A ladder of bounds on the lowest ¹A₁, ³B₂ and ¹B₂ levels of two electrons on three charges 3/2 (isosceles triangle with apex angle 90°, R = 2 bohr)

Two electrons move in the continuum around fixed point charges: X(1) and X(3) are each a distance R from X(2), at an angle of 90°, where R = 2. In atomic units Ĥ = h₁ + h₂ + 1/r₁₂, with h = −∇²/2 − (3/2)/r_X(1) − (3/2)/r_X(2) − (3/2)/r_X(3). Energies omit the Coulomb energy among the centres, 2·(9/4)/2 + (9/4)/2.828 ≈ 3.05. The point group is C2v, with X(1) at (0, 1.41, −0.47), X(2) at (0, 0, 0.94) and X(3) at (0, −1.41, −0.47). In each of the sectors ¹A₁ (totally symmetric), ³B₂ (transforming like y) and ¹B₂, the levels are E₀ ≤ E₁ ≤ …, with each multiplet counted once. Enclose E₀.

Bounds are rounded outwards (lower ones and ρ down, upper ones up). Percentage gaps come from the printed numbers.

The simplest bound unites the centres. With the hydrogen-like g_A = −∇²/2 − 4.5/r_A, h = (1/3)g_X(1) + (1/3)g_X(2) + (1/3)g_X(3), so dropping the repulsion and filling each g's shells gives at least −20.25 for singlets (1s²) and −12.65625 for triplets (1s 2s). The states of h below −0.516 are counted by the eigenvalues above 1 of its Birman–Schwinger kernel. Expanding that in 1518 Sturmians, with a bound on the rest, shows that eigenvalue number 29 is at most 0.965, so there are only 28: 12×a₁ + 7×b₂ + 6×b₁ + 3×a₂. Gaussian orbitals |i⟩ approximate those, and 2×b₁ + 5×a₁ + 3×b₂ + a₂ more allow for correlation. Bounds on their residuals prove h ≥ Σ eᵢ|i⟩⟨i| − 0.516(1 − P), where P projects on all 39. These are the main ones used below, with their radius about the centre of charge, their mean inverse distance from each kind of centre (which shows where they sit) and their e:

orbital | √⟨r²⟩ | ⟨1/r_X(1)⟩ | ⟨1/r_X(2)⟩ | e
1a₁ | 1.35 | 0.70 | 1.16 | −2.8046
1b₂ | 1.75 | 1.00 | 0.52 | −2.3085
2a₁ | 1.69 | 0.76 | 1.05 | −2.1260
2b₂ | 2.5 | 0.47 | 0.54 | −1.1717
3b₂ | 3.7 | 0.39 | 0.32 | −0.9659

¹A₁ has 17·18/2 (a₁⊗a₁) + 10·11/2 (b₂⊗b₂) + 8·9/2 (b₁⊗b₁) + 4·5/2 (a₂⊗a₂) = 254 configurations. ³B₂ has 17·10 (a₁⊗b₂) + 8·4 (b₁⊗a₂) = 202 configurations. ¹B₂ has 17·10 (a₁⊗b₂) + 8·4 (b₁⊗a₂) = 202 configurations. Without repulsion a configuration has its bare energy, the sum of its e. A state with an electron outside P is only known to lie above −2.8046 − 0.516 = −3.3206, a ceiling on every bound from these orbitals. Bazley's projection restores part of the repulsion: by Cauchy–Schwarz, 1/r₁₂ is at least the operator that is (Q r₁₂ Q)⁻¹ on a set Q of configurations and 0 elsewhere, so that replacement lowers every level.

Alone in Q, a configuration is lifted by 1/⟨r₁₂⟩, which is less than its true ⟨1/r₁₂⟩, while the others stay at their bare energies. The lowest few are:

sector | configuration | bare | ⟨r₁₂⟩ | bare + 1/⟨r₁₂⟩ | ⟨1/r₁₂⟩
¹A₁ | (1a₁)² | −2.8046 − 2.8046 = −5.6092 | 1.698 | −5.02 | 0.781
¹A₁ | 1a₁ 2a₁ | −2.8046 − 2.1260 = −4.9306 | 1.677 | −4.33 | 0.870
¹A₁ | (1b₂)² | −2.3085 − 2.3085 = −4.6170 | 2.160 | −4.15 | 0.706
¹A₁ | (2a₁)² | −2.1260 − 2.1260 = −4.2520 | 2.174 | −3.79 | 0.655
³B₂ | 1a₁ 1b₂ | −2.8046 − 2.3085 = −5.1131 | 2.456 | −4.71 | 0.457
³B₂ | 1b₂ 2a₁ | −2.3085 − 2.1260 = −4.4345 | 2.641 | −4.06 | 0.428
³B₂ | 1a₁ 2b₂ | −2.8046 − 1.1717 = −3.9763 | 2.629 | −3.60 | 0.449
³B₂ | 1a₁ 3b₂ | −2.8046 − 0.9659 = −3.7705 | 3.708 | −3.50 | 0.319
¹B₂ | 1a₁ 1b₂ | −2.8046 − 2.3085 = −5.1131 | 1.726 | −4.53 | 0.766
¹B₂ | 1b₂ 2a₁ | −2.3085 − 2.1260 = −4.4345 | 1.859 | −3.90 | 0.772
¹B₂ | 1a₁ 2b₂ | −2.8046 − 1.1717 = −3.9763 | 2.549 | −3.58 | 0.521
¹B₂ | 1a₁ 3b₂ | −2.8046 − 0.9659 = −3.7705 | 3.688 | −3.50 | 0.353

With Q made of all configurations of the lowest orbitals (35 s in all), each sector's first two levels are bounded as follows:

orbitals | size of Q in ¹A₁ | E₀ ≥ | E₁ ≥ | size of Q in ³B₂ | E₀ ≥ | E₁ ≥ | size of Q in ¹B₂ | E₀ ≥ | E₁ ≥
1 | 1 | −5.0204 | −4.9306 | 0 | −5.1131 | −4.4345 | 0 | −5.1131 | −4.4345
2 | 2 | −5.0104 | −4.9306 | 1 | −4.7060 | −4.4345 | 1 | −4.5339 | −4.4345
3 | 4 | −4.9980 | −4.3311 | 2 | −4.7036 | −4.0473 | 2 | −4.5287 | −3.9763
4 | 5 | −4.9957 | −4.3309 | 2 | −4.7036 | −4.0473 | 2 | −4.5287 | −3.9763
6 | 10 | −4.9882 | −4.3249 | 6 | −4.6932 | −4.0435 | 6 | −4.5243 | −3.8277
9 | 20 | −4.9816 | −4.3198 | 11 | −4.6919 | −4.0424 | 11 | −4.5184 | −3.8237
13 | 34 | −4.9787 | −4.3118 | 21 | −4.6883 | −4.0348 | 21 | −4.5087 | −3.8156
28 | 133 | −4.9745 | −4.3060 | 102 | −4.6850 | −4.0312 | 102 | −4.5030 | −3.8078
33 | 184 | −4.9657 | −4.3001 | 147 | −4.6802 | −4.0266 | 147 | −4.4960 | −3.7947
39 | 254 | −4.9565 | −4.2821 | 202 | −4.6760 | −4.0193 | 202 | −4.4804 | −3.7766

For a normalized ψ of K symmetrized correlated Gaussians, λ = ⟨Ĥ⟩ is an upper bound and r = (Ĥ − λ)ψ is the residual. If λ < ρ ≤ E₁, then (Ĥ − E₀)(Ĥ − ρ) ≥ 0, which gives Temple's E₀ ≥ λ − ‖r‖²/(ρ − λ). Even with half its kinetic energy, h is certified to stay above −4.1. So with T the electrons' kinetic energy and any s > 0, Ĥ + c ≥ (T + s)/2 for c = 8.2 + s/2. Dividing the product by Ĥ + c discounts the residual's short wavelengths, and gives the weighted bound E₀ ≥ λ − μ(ρ + c)/(ρ − λ) for a certified μ ≥ 2⟨r|(T + s)⁻¹|r⟩. Both norms are rounded up far enough to cover the rounding of λ.

¹A₁ has ρ = −4.283, s = 2 and c = 9.2:

K | λ | ‖r‖² | μ | Temple's bound | weighted bound | seconds
4 | −4.874 | 2.36 | 0.111 | −8.87 | −5.798 | 0.4
8 | −4.915 | 1.65 | 0.0413 | −7.53 | −5.237 | 0.8
16 | −4.9324 | 1.08 | 0.0105 | −6.60 | −5.0120 | 1.7
32 | −4.9363 | 0.557 | 0.00170 | −5.789 | −4.9491 | 3.4
64 | −4.93694 | 0.228 | 0.000226 | −5.286 | −4.93864 | 8.8
128 | −4.937023 | 0.0827 | 2.30×10⁻⁵ | −5.064 | −4.937196 | 25
256 | −4.9370310 | 0.0307 | 2.57×10⁻⁶ | −4.9840 | −4.9370504 | 87

In the last row ρ − λ = 0.6540310, so the weighted bound subtracts 2.57×10⁻⁶·4.917/0.6540310 ≤ 0.0000194.

³B₂ has ρ = −4.02, s = 2 and c = 9.2:

K | λ | ‖r‖² | μ | Temple's bound | weighted bound | seconds
4 | −4.611 | 2.41 | 0.0972 | −8.69 | −5.463 | 0.3
8 | −4.654 | 1.45 | 0.0298 | −6.95 | −4.898 | 0.5
16 | −4.6662 | 1.02 | 0.00715 | −6.25 | −4.7236 | 1.1
32 | −4.66898 | 0.455 | 0.000960 | −5.371 | −4.67665 | 2.3
64 | −4.669349 | 0.177 | 0.000105 | −4.942 | −4.670187 | 7.2
128 | −4.6693867 | 0.0803 | 1.22×10⁻⁵ | −4.794 | −4.6694841 | 22
256 | −4.6693906 | 0.0295 | 1.61×10⁻⁶ | −4.7149 | −4.6694035 | 86

In the last row ρ − λ = 0.6493906, so the weighted bound subtracts 1.61×10⁻⁶·5.18/0.6493906 ≤ 0.0000129.

¹B₂ has ρ = −3.777, s = 2 and c = 9.2:

K | λ | ‖r‖² | μ | Temple's bound | weighted bound | seconds
4 | −4.399 | 2.97 | 0.118 | −9.18 | −5.428 | 0.3
8 | −4.441 | 1.77 | 0.0363 | −7.11 | −4.738 | 0.5
16 | −4.4547 | 1.12 | 0.00969 | −6.11 | −4.5323 | 1.2
32 | −4.4587 | 0.488 | 0.00145 | −5.175 | −4.4703 | 2.6
64 | −4.45933 | 0.214 | 0.000178 | −4.773 | −4.46075 | 7.5
128 | −4.459391 | 0.0889 | 2.06×10⁻⁵ | −4.590 | −4.459555 | 23
256 | −4.4593983 | 0.0349 | 2.84×10⁻⁶ | −4.5106 | −4.4594209 | 87

In the last row ρ − λ = 0.6823983, so the weighted bound subtracts 2.84×10⁻⁶·5.423/0.6823983 ≤ 0.0000226.

Here are the lower bounds together. In brackets is each one's gap to the best upper bound, relative to the ionization energy (the ion's ground energy, from a separate trial function, less this level's upper bound: −2.802 + 4.937 = 2.135 for ¹A₁, −2.802 + 4.669 = 1.867 for ³B₂, −2.802 + 4.459 = 1.657 for ¹B₂).

method | ¹A₁ | ³B₂ | ¹B₂
united centres | −20.25 (717%) | −12.657 (428%) | −20.25 (953%)
bare | −5.6092 (31%) | −5.1131 (24%) | −5.1131 (39%)
Bazley, one configuration | −5.0204 (3.9%) | −4.7060 (2.0%) | −4.5339 (4.5%)
Bazley, 39 orbitals | −4.9565 (0.91%) | −4.6760 (0.35%) | −4.4804 (1.3%)
Temple | −4.9840 (2.2%) | −4.7149 (2.4%) | −4.5106 (3.1%)
weighted | −4.9370504 (0.00091%) | −4.6694035 (0.00069%) | −4.4594209 (0.0014%)
E₀ ∈ | [−4.9370504, −4.9370310] | [−4.6694035, −4.6693906] | [−4.4594209, −4.4593983]

³B₂ − ¹A₁ is in [0.2676275, 0.2676598], and the first row whose bound on ³B₂ proves that order is "Bazley, one configuration". ¹B₂ − ¹A₁ is in [0.4776101, 0.4776521], and the first row whose bound on ¹B₂ proves that order is "Bazley, one configuration". Adding at least 3.045 for the centres puts ¹A₁ above −1.893, at least 0.357 above separated centres with one 1s electron on a charge 3/2 and one 1s electron on another charge 3/2 (−9/8 − 9/8 = −2.25). Adding at least 3.045 for the centres puts ³B₂ above −1.625, at least 0.625 above separated centres with one 1s electron on a charge 3/2 and one 1s electron on another charge 3/2. The lowest triplet is ³B₂, as the same methods give ³A₁ ≥ −4.4543, ³B₁ ≥ −3.8441 and ³A₂ ≥ −3.4942. The last trial functions have these means, which are not bounds (Σ runs over the electrons, and equivalent centres are averaged):

state | kinetic energy | r₁₂ | 1/r₁₂ | Σ1/r_X(1) | Σ1/r_X(2)
¹A₁ | 1.905 | 2.12 | 0.579 | 1.502 | 1.944
³B₂ | 2.408 | 2.62 | 0.424 | 1.722 | 1.558
¹B₂ | 2.498 | 2.15 | 0.563 | 1.548 | 1.917